Critical couplings of the finite-range well 2 − r⁴, from Birman–Schwinger traces

In the continuum in three dimensions, H = −∇² − g v(r) (ħ = 1, mass ½), with v(r) = 2 − r⁴ for r < 1 and v = 0 beyond. Bound states with ℓ = 0 appear at couplings g₁ < g₂ < …. Bound the first two from the sums Tₙ = Σⱼ gⱼ⁻ⁿ, then repeat for ℓ = 1 and for ℓ = 2.

Bounds are rounded outwards (lower ones down, upper ones up). Percentages come from the printed numbers.

At zero energy the radial function is f, with f″ + 2f′/r = −g v f and f(0) = 1. It joins 1/r at r = 1 when the Jost function D(g) = f(1) + f′(1) vanishes. In f = Σ(−g)ⁿfₙ, with f₀ = 1, the step from v fₙ to fₙ₊₁ turns r^p into r^(p+2)/((p + 2)(p + 3)). With D = Σ(−g)ⁿdₙ, so that dₙ₊₁ = ∫₀¹ r v fₙ dr:

v f₀ = 2 − r⁴
f₁ = r²/3 − r⁶/42
d₁ = 1 − 1/6 = 5/6 ≈ 0.8333333
v f₁ = 2r²/3 − 8r⁶/21 + r¹⁰/42
f₂ = r⁴/30 − r⁸/189 + r¹²/6552
d₂ = 1/6 − 1/21 + 1/504 = 61/504 ≈ 0.1210317
v f₂ = r⁴/15 − 83r⁸/1890 + 55r¹²/9828 − r¹⁶/6552
f₃ = r⁶/630 − 83r¹⁰/207900 + 11r¹⁴/412776 − r¹⁸/2240784
d₃ = 1/90 − 83/18900 + 55/137592 − 1/117936 = 146759/20638800 ≈ 0.007110830
d₄ ≈ 0.0002249364

Decimals are shown rounded, and later steps use unrounded values. D is the determinant Π(1 − g/gⱼ) of a positive kernel, so T₁ = d₁, T₂ = d₁T₁ − 2d₂, and so on by Newton's identities:

T₂ = 25/36 − 61/252 = 19/42 ≈ 0.45238095
T₃ = 95/252 − 305/3024 + 146759/6879600 = 4737/15925 ≈ 0.29745683
T₄ = 1579/6370 − 1159/21168 + 146759/24766560 − 4657273/5176211040 ≈ 0.19815418

Positivity means Tₙ^(−1/n) < g₁ < Tₙ₋₁/Tₙ. By Bonferroni's inequalities, the first zero of D cut off at order n is a lower bound for odd n and an upper one for even n. A validated node count gives 1.4988903 < g₁ < 1.4988904, and brackets give each printed bound's relative error, from the middle of that interval.

n | Tₙ^(−1/n) | Tₙ₋₁/Tₙ | zero at order n
1 | 1.20 (20%) | none | 1.20 (20%)
2 | 1.486 (0.86%) | 1.85 (23%) | 1.549 (3.3%)
3 | 1.49804 (0.057%) | 1.521 (1.5%) | 1.4967 (0.15%)
4 | 1.498819 (0.0048%) | 1.5012 (0.15%) | 1.498955 (0.0043%)

Four traces also define a 2×2 Ritz problem, (T₁ − gT₂)(T₃ − gT₄) = (T₂ − gT₃)², or g² − 26.33497g + 37.24946 = 0. Its roots G₁ ≈ 1.499872 and G₂ ≈ 24.835 give g₁ ≤ 1.49988, 2.3 times closer than T₃/T₄, and g₂ ≤ 24.9. Taking G₂⁻⁴ ≈ 2.63×10⁻⁶ out of T₄ gives g₁ ≥ 1.498823, barely above 1.498819. Taking G₁⁻² ≈ 0.44452 out of T₂ gives g₂ ≥ 11.2, which is 13% below the node count's g₂ ≈ 12.821.

For ℓ = 1, the divisor is (p + 2)(p + 5) and D = f(1) + f′(1)/3:
v f₀ = 2 − r⁴
f₁ = r²/5 − r⁶/54
d₁ = 1/3 − 1/18 = 5/18 ≈ 0.2777778
v f₁ = 2r²/5 − 32r⁶/135 + r¹⁰/54
f₂ = r⁴/70 − 4r⁸/1485 + r¹²/9720
d₂ = 1/30 − 4/405 + 1/1944 = 233/9720 ≈ 0.02397119
v f₂ = r⁴/35 − 409r⁸/20790 + 31r¹²/10692 − r¹⁶/9720
f₃ = r⁶/1890 − 409r¹⁰/2702700 + 31r¹⁴/2544696 − r¹⁸/3674160
d₃ = 1/630 − 409/623700 + 31/449064 − 1/524880 = 201809/202078800 ≈ 0.0009986649
d₄ ≈ 0.00002443922
T₂ = 25/324 − 233/4860 = 71/2430 ≈ 0.02921811
T₃ = 71/8748 − 233/34992 + 201809/67359600 = 18749/4209975 ≈ 0.004453471
T₄ ≈ 0.0012370752 − 0.0007003929 + 0.0002774069 − 0.0000977569 ≈ 0.0007163323
Then g² − 62.80061g + 349.6458 = 0, so 6.1127 ≤ g₁ ≤ 6.175 and, from T₂, 18.2 ≤ g₂ ≤ 56.7.

For ℓ = 2, the divisor is (p + 2)(p + 7) and D = f(1) + f′(1)/5:
v f₀ = 2 − r⁴
f₁ = r²/7 − r⁶/66
d₁ = 1/5 − 1/30 = 1/6 ≈ 0.1666667
v f₁ = 2r²/7 − 40r⁶/231 + r¹⁰/66
f₂ = r⁴/126 − 5r⁸/3003 + r¹²/13464
d₂ = 1/70 − 1/231 + 1/3960 = 283/27720 ≈ 0.01020924
v f₂ = r⁴/63 − 29r⁸/2574 + 101r¹²/55692 − r¹⁶/13464
f₃ = r⁶/4158 − 29r¹⁰/386100 + 101r¹⁴/14814072 − r¹⁸/5574096
d₃ = 1/1890 − 29/128700 + 101/3898440 − 1/1211760 ≈ 0.0003288529
d₄ ≈ 6.552056×10⁻⁶
T₂ = 1/36 − 283/13860 = 17/2310 ≈ 0.007359307
T₃ = 17/13860 − 283/166320 + 1269193/1286485200 = 13711/26801775 ≈ 0.0005115706
T₄ ≈ 0.000085261766 − 0.000075132900 + 0.000054808809 − 0.000026208224 ≈ 0.00003872945
Then g² − 115.3686g + 1333.866 = 0, so 12.676 ≤ g₁ ≤ 13.04 and, from T₂, 26.0 ≤ g₂ ≤ 102.4.

In these two cases node counts give g₁ ≈ 6.1206 and 12.736, and g₂ ≈ 22.976 and 35.028, so g₂/g₁ goes from 8.55 to 3.75 and 2.75. Bargmann's 1/T₁ now falls short of g₁ by 41% and 53%, and T₂^(−1/2) by 4.4% and 8.5%. These intervals don't order the second ℓ = 0 level and the first ℓ = 2 level, which the node count puts at g ≈ 12.821 and 12.736.